When does the well e^(−r) − e^(−2r)/2 first bind in the s wave? Pointwise and averaged bounds

Take H = −∇² − g v(r) (ħ = 1, mass ½) in the continuum in three dimensions, with v(r) = e^(−r) − e^(−2r)/2. Bound states with ℓ = 0 appear at g = g₁, g₂, …. Write the radial function at zero energy as f/r, and bound g₁ by iterating from f₀ = 1 − e^(−r). Compare the start 1 − e^(−2r), and the case of v multiplied by e^(−r).

Bounds are rounded outwards (lower ones down, upper ones up), and Temple's parameter ρ is rounded down. Errors and gaps come from the printed numbers.

Let h = Gf be the bounded solution of −h″ = v f with h(0) = 0. G has a positive kernel and eigenvalues 1/gⱼ, so g₁ lies between the extremes of f/Gf for any positive f (Collatz–Wielandt). Put fₙ₊₁ = Gfₙ.

v f₀ = e^(−r) − 3e^(−2r)/2 + e^(−3r)/2
f₁ = 49/72 − e^(−r) + 3e^(−2r)/8 − e^(−3r)/18
f₀/f₁ has its minimum 1/(49/72) = 72/49 ≈ 1.4694 at r = ∞, and has its maximum, from the slopes, 1/(5/12) = 12/5 = 2.4 at r = 0. Indeed f₀ − (72/49)f₁ = z(1 − z)(23 − 4z)/49 ≥ 0, with z = e^(−r).
v f₁ = 49e^(−r)/72 − 193e^(−2r)/144 + 7e^(−3r)/8 − 35e^(−4r)/144 + e^(−5r)/36
f₂ = 24689/57600 − 49e^(−r)/72 + 193e^(−2r)/576 − 7e^(−3r)/72 + 35e^(−4r)/2304 − e^(−5r)/900
f₁/f₂ has its minimum (49/72)/(24689/57600) = 5600/3527 ≈ 1.5878 at r = ∞, and has its maximum, from the slopes, (5/12)/(79/320) = 400/237 ≈ 1.6878 at r = 0. Indeed f₁ − (5600/3527)f₂ = z(1 − z)(20456 − 19415z + 5677z² − 448z³)/253944 ≥ 0, with z = e^(−r).
v f₂ = 24689e^(−r)/57600 − 34363e^(−2r)/38400 + 389e^(−3r)/576 − 305e^(−4r)/1152 + 49e^(−5r)/768 − 1003e^(−6r)/115200 + e^(−7r)/1800
f₃ = 17999497/67737600 − 24689e^(−r)/57600 + 34363e^(−2r)/153600 − 389e^(−3r)/5184 + 305e^(−4r)/18432 − 49e^(−5r)/19200 + 1003e^(−6r)/4147200 − e^(−7r)/88200
f₂/f₃ has its minimum (24689/57600)/(17999497/67737600) = 29034264/17999497 ≈ 1.6131 at r = ∞, and has its maximum, from the slopes, (79/320)/(36653/241920) = 59724/36653 ≈ 1.6294 at r = 0. Then f₄ is found in the same way, but not written out.

G is symmetric, so aᵢ₊ⱼ = ∫₀^∞ v fᵢ fⱼ dr depends only on i + j, and each aₖ/aₖ₊₁ is a Rayleigh quotient above g₁.
a₀ = 1 − 5/4 + 2/3 − 1/8 = 7/24 ≈ 0.2916667
a₁ = 49/72 − 97/96 + 319/432 − 161/576 + 13/240 − 1/216 = 1543/8640 ≈ 0.1785880, a₀/a₁ = 2520/1543 ≈ 1.633182
a₂ = 5329/48384 ≈ 0.1101397, a₁/a₂ = 43204/26645 ≈ 1.621467
a₃ ≈ 0.06800777, a₂/a₃ ≈ 1.619517
a₄ ≈ 0.04200145, a₃/a₄ ≈ 1.619177

Temple's inequality needs a number ρ ≤ g₂. Here Tr G = ∫ r v dr = 7/8 = 0.875, so g₁ ≤ a₁/a₂ ≤ 1.622 gives g₂ ≥ 1/(7/8 − 1/1.622) ≥ 3.86. With ρ = 3.86, g₁ ≥ (ρaₖ₊₁ − aₖ)/(ρaₖ₊₂ − aₖ₊₁) if the numerator is positive, and k = 0 gives about 0.397683/0.246551. The row for fₙ gives the extremes of fₙ₋₁/fₙ, and then Temple's lower and Rayleigh's upper bound from the unrounded moments up to a₂ₙ, each pair with its relative gap.

iterate | least ratio | greatest | gap/g₁ | Temple | Rayleigh | gap/g₁
f₁ | 1.46 | 2.40 | 58% | 1.6129 | 1.6215 | 0.53%
f₂ | 1.587 | 1.688 | 6.2% | 1.61893 | 1.619177 | 0.015%
f₃ | 1.6130 | 1.630 | 1.0% | 1.6190979 | 1.6191058 | 0.00049%
f₄ | 1.6179 | 1.6209 | 0.19% | 1.61910323 | 1.619103482 | 0.000016%

A validated node count gives 1.619103406 < g₁ < 1.619103407, and g₂ ≈ 9.048. Measured from the middle of that interval, the last step divided the least ratio's error by 5.1 and Rayleigh's by 32. Knowing g₂ ≥ 9.04 would raise Temple's bound at f₂ to 1.61910251, and cut its error from 0.011% to 0.000055%.

Starting instead from f₀ = 1 − e^(−2r):
v f₀ = e^(−r) − e^(−2r)/2 − e^(−3r) + e^(−4r)/2
f₁ = 229/288 − e^(−r) + e^(−2r)/8 + e^(−3r)/9 − e^(−4r)/32
f₀/f₁ has its minimum 1/(229/288) = 288/229 ≈ 1.2576 at r = ∞, and has its maximum, from the slopes, 2/(13/24) = 48/13 ≈ 3.6923 at r = 0. Indeed f₀ − (288/229)f₁ = z(1 − z)(288 + 23z − 9z²)/229 ≥ 0, with z = e^(−r).
v f₁ = 229e^(−r)/288 − 805e^(−2r)/576 + 5e^(−3r)/8 + 7e^(−4r)/144 − 25e^(−5r)/288 + e^(−6r)/64
f₂ = 1187/2304 − 229e^(−r)/288 + 805e^(−2r)/2304 − 5e^(−3r)/72 − 7e^(−4r)/2304 + e^(−5r)/288 − e^(−6r)/2304
f₁/f₂ has its minimum (229/288)/(1187/2304) = 1832/1187 ≈ 1.5434 at r = ∞, and has its maximum, from the slopes, (13/24)/(29/96) = 52/29 ≈ 1.7931 at r = 0. Indeed f₁ − (1832/1187)f₂ = z(1 − z)(77672 − 63941z + 10683z² + 1603z³ − 229z⁴)/341856 ≥ 0, with z = e^(−r).
a₀ = 1 − 1/4 − 2/3 + 1/4 + 1/5 − 1/12 = 9/20 = 0.45
a₁ = 229/288 − 805/1152 − 49/864 + 833/2304 − 41/288 − 19/3456 + 25/2016 − 1/512 = 25525/96768 ≈ 0.2637752, a₀/a₁ = 217728/127625 ≈ 1.705998
a₂ = 937577/5806080 ≈ 0.1614819, a₁/a₂ = 1531500/937577 ≈ 1.633466
So a₁/a₂ gives g₁ ≤ 1.634, an error of 0.92% instead of 0.15%, and f₁/f₂ lies between 1.543 and 1.80, a gap of 16% instead of 6.2%.

For v multiplied by e^(−r), from f₀ = 1 − e^(−r):
v f₀ = e^(−2r) − 3e^(−3r)/2 + e^(−4r)/2
f₁ = 11/96 − e^(−2r)/4 + e^(−3r)/6 − e^(−4r)/32
f₀/f₁ has an interior minimum just above 7.04 at r ≈ 0.66, and has its maximum 1/(11/96) = 96/11 ≈ 8.7273 at r = ∞.
v f₁ = 11e^(−2r)/96 − 11e^(−3r)/192 − e^(−4r)/4 + 7e^(−5r)/24 − 11e^(−6r)/96 + e^(−7r)/64
f₂ = 10907/705600 − 11e^(−2r)/384 + 11e^(−3r)/1728 + e^(−4r)/64 − 7e^(−5r)/600 + 11e^(−6r)/3456 − e^(−7r)/3136
f₁/f₂ has an interior minimum just above 7.267 at r ≈ 0.42, and has its maximum (11/96)/(10907/705600) = 80850/10907 ≈ 7.4127 at r = ∞.
a₀ = 1/2 − 5/6 + 1/2 − 1/10 = 1/15 ≈ 0.06666667
a₁ = 11/192 − 11/192 − 37/768 + 13/120 − 13/192 + 25/1344 − 1/512 = 163/17920 ≈ 0.009095982, a₀/a₁ = 3584/489 ≈ 7.329243
a₂ = 19853/15966720 ≈ 0.001243399, a₁/a₂ = 145233/19853 ≈ 7.315418
a₃ ≈ 0.00017000751, a₂/a₃ ≈ 7.313787
a₄ ≈ 0.000023245556, a₃/a₄ ≈ 7.313549
Tr G = 7/36 ≈ 0.19444 and g₁ ≤ a₁/a₂ ≤ 7.316 allow ρ = 17.3. Temple's quotient at f₂ is about 0.001697731/0.0002321406, so the moments give 7.31337 ≤ g₁ ≤ 7.313550, while f₁/f₂ lies between 7.267 and 7.413. These gaps are 0.0025% and 2.0% of the node count's g₁ ≈ 7.3135.